Thermal correlation of the spin-½ transverse-field Ising antiferromagnet on the square-kagome lattice at T = 8

The infinite square-kagome lattice has sites A to F in each cell (x,y). The bonds are A–B, A–C, A–D, A–F(0,−1), B–C(1,0), B–E, B–F(0,−1), C–D, C–E(−1,0), D–E, D–F, E–F and their translates, where a bare letter means cell 0. Each site has Pauli matrices X, Y, Z, and H is the sum of XᵢXⱼ over bonds and −Zᵢ over sites. Bound ⟨X₁X₂⟩, where spin 1 is on A and spin 2 is on B, in any equilibrium state at temperature T = 8 that has all of H's symmetries.

Bounds are rounded outwards (lower ones down, upper ones up), unless marked "about". Gaps come from the printed numbers.

In equilibrium no local operator a can lower the free energy, which gives the energy–entropy balance ⟨a†[H,a]⟩/T ≥ ⟨a†a⟩ ln(⟨a†a⟩/⟨aa†⟩). The right side is convex, and so at least its tangent (1 + t)⟨a†a⟩ − c⟨aa†⟩ whenever c ≥ eᵗ.

Number the nearby sites 3 = C, 4 = D, 5 = F(0,−1), 6 = C(1,0), 7 = E. Then [H, X₁] = −2iY₁ and [H, Z₁] = −2iY₁X₂ − 2iY₁X₃ − 2iY₁X₄ − 2iY₁X₅, and so on. Symmetry, with complex conjugation, reduces the averages needed below to m₁ = ⟨X₁X₂⟩, m₂ = ⟨Z₁⟩, m₃ = ⟨X₁X₃⟩, m₄ = ⟨X₂X₃⟩, m₅ = ⟨X₂X₄⟩, m₆ = ⟨Y₁Y₂⟩, m₇ = ⟨Z₁X₂X₃⟩, m₈ = ⟨Z₁X₂X₄⟩, m₉ = ⟨X₁Z₂X₅⟩ and m₁₀ = ⟨Z₁Z₂⟩. Each inequality is scaled to whole numbers.

For a lower bound:
a = −Y₁Y₂ + Z₁Z₂ has ⟨a†a⟩ = 2 + 2m₁, ⟨aa†⟩ = 2 + 2m₁ and ⟨a†[H,a]⟩ = −8m₁ + 4m₂ − 24m₃ − 8m₄ − 8m₅, and with t = 0, c = 1 gives −2m₁ + m₂ − 6m₃ − 2m₄ − 2m₅ ≥ 0.
a = Z₂ − iX₁Y₂ has ⟨a†a⟩ = 2 − 2m₁, ⟨aa†⟩ = 2 + 2m₁ and ⟨a†[H,a]⟩ = 4 − 8m₁ + 4m₂ − 4m₃ + 4m₄ + 4m₅, and with t = 1, c = 11/4 gives 4 + 17m₁ + m₂ − m₃ + m₄ + m₅ ≥ 0.
a = X₂ − iY₂ + X₁Z₂ has ⟨a†a⟩ = 3 − 2m₁ + 2m₂, ⟨aa†⟩ = 3 + 2m₁ − 2m₂ and ⟨a†[H,a]⟩ = 8 − 10m₁ + 8m₂ − 4m₃ + 4m₄ + 4m₅ − 2m₆ + 2m₇ + 2m₈ + 2m₉, and with t = 1, c = 11/4 gives 13 + 33m₁ − 34m₂ − 2m₃ + 2m₄ + 2m₅ − m₆ + m₇ + m₈ + m₉ ≥ 0.
The positive operator (1 + X₂X₅)(1 + X₁X₅) gives 1 + m₁ + 2m₃ ≥ 0.
Added with weights 11, 20, 1, 44, these make 137 + 395m₁ − 3m₂ − m₆ + m₇ + m₈ + m₉ ≥ 0. As no m exceeds 1 in size, m₁ ≥ −144/395, about −0.365.

For an upper bound:
a = X₁X₂ + Y₁Y₂ + Z₁Z₂ has ⟨a†a⟩ = 3 − 2m₁ − 2m₆ − 2m₁₀, ⟨aa†⟩ = 3 − 2m₁ − 2m₆ − 2m₁₀ and ⟨a†[H,a]⟩ = −8m₁ − 8m₃ + 8m₄ + 8m₅, and with t = 0, c = 1 gives −m₁ − m₃ + m₄ + m₅ ≥ 0.
a = Z₂ + iX₁Y₂ has ⟨a†a⟩ = 2 + 2m₁, ⟨aa†⟩ = 2 − 2m₁ and ⟨a†[H,a]⟩ = −4 − 8m₁ + 4m₂ − 12m₃ − 4m₄ − 4m₅, and with t = 1/4, c = 9/7 gives −6 − 85m₁ + 7m₂ − 21m₃ − 7m₄ − 7m₅ ≥ 0.
a = X₂ − iY₂ − X₁Z₂ has ⟨a†a⟩ = 3 + 2m₁ + 2m₂, ⟨aa†⟩ = 3 − 2m₁ − 2m₂ and ⟨a†[H,a]⟩ = −6m₁ + 4m₂ − 12m₃ − 4m₄ − 4m₅ + 2m₆ − 2m₇ − 2m₈ − 2m₉, and with t = 1/4, c = 9/7 gives 3 − 163m₁ − 128m₂ − 42m₃ − 14m₄ − 14m₅ + 7m₆ − 7m₇ − 7m₈ − 7m₉ ≥ 0.
The positive operator (1 + X₂X₅)(1 + X₁X₅) gives 1 + m₁ + 2m₃ ≥ 0.
Added with weights 131, 17, 1, 262, these make 163 − 1477m₁ − 9m₂ − 6m₃ − 2m₄ − 2m₅ + 7m₆ − 7m₇ − 7m₈ − 7m₉ ≥ 0. As no m exceeds 1 in size, m₁ ≤ 30/211, about 0.142.

Imposing this for every a on k connected sites, at 12 equally spaced t up to ±0.55, with stationarity and positive density matrices on k + 1 sites, is a semidefinite program. Gaps are relative to the size of the last interval's midpoint, −0.114.
k | shapes of k sites | unknown averages | m₁ ≥ | m₁ ≤ | gap | time
1 | 2 | 8 | −0.999 | 0.993 | 1747% | 0.1 s
2 | 2 | 55 | −0.296 | −0.005 | 255% | 0.3 s
3 | 6 | 351 | −0.155 | −0.073 | 72% | 8 s

At k = 3, the range is [−0.865, 0.947] without the balance inequalities, [−0.248, −0.066] with only the negative t, [−0.156, −0.064] with only the positive t, and [−0.159, −0.072] with four t up to ±0.45. Leaving out stationarity gives [−0.159, −0.068]. At other temperatures, with the t spaced to suit, it is [−0.033, −0.027] at T = 32, [−0.070, −0.049] at T = 16, [−0.338, −0.070] at T = 4 and [−0.582, 0.025] at T = 2.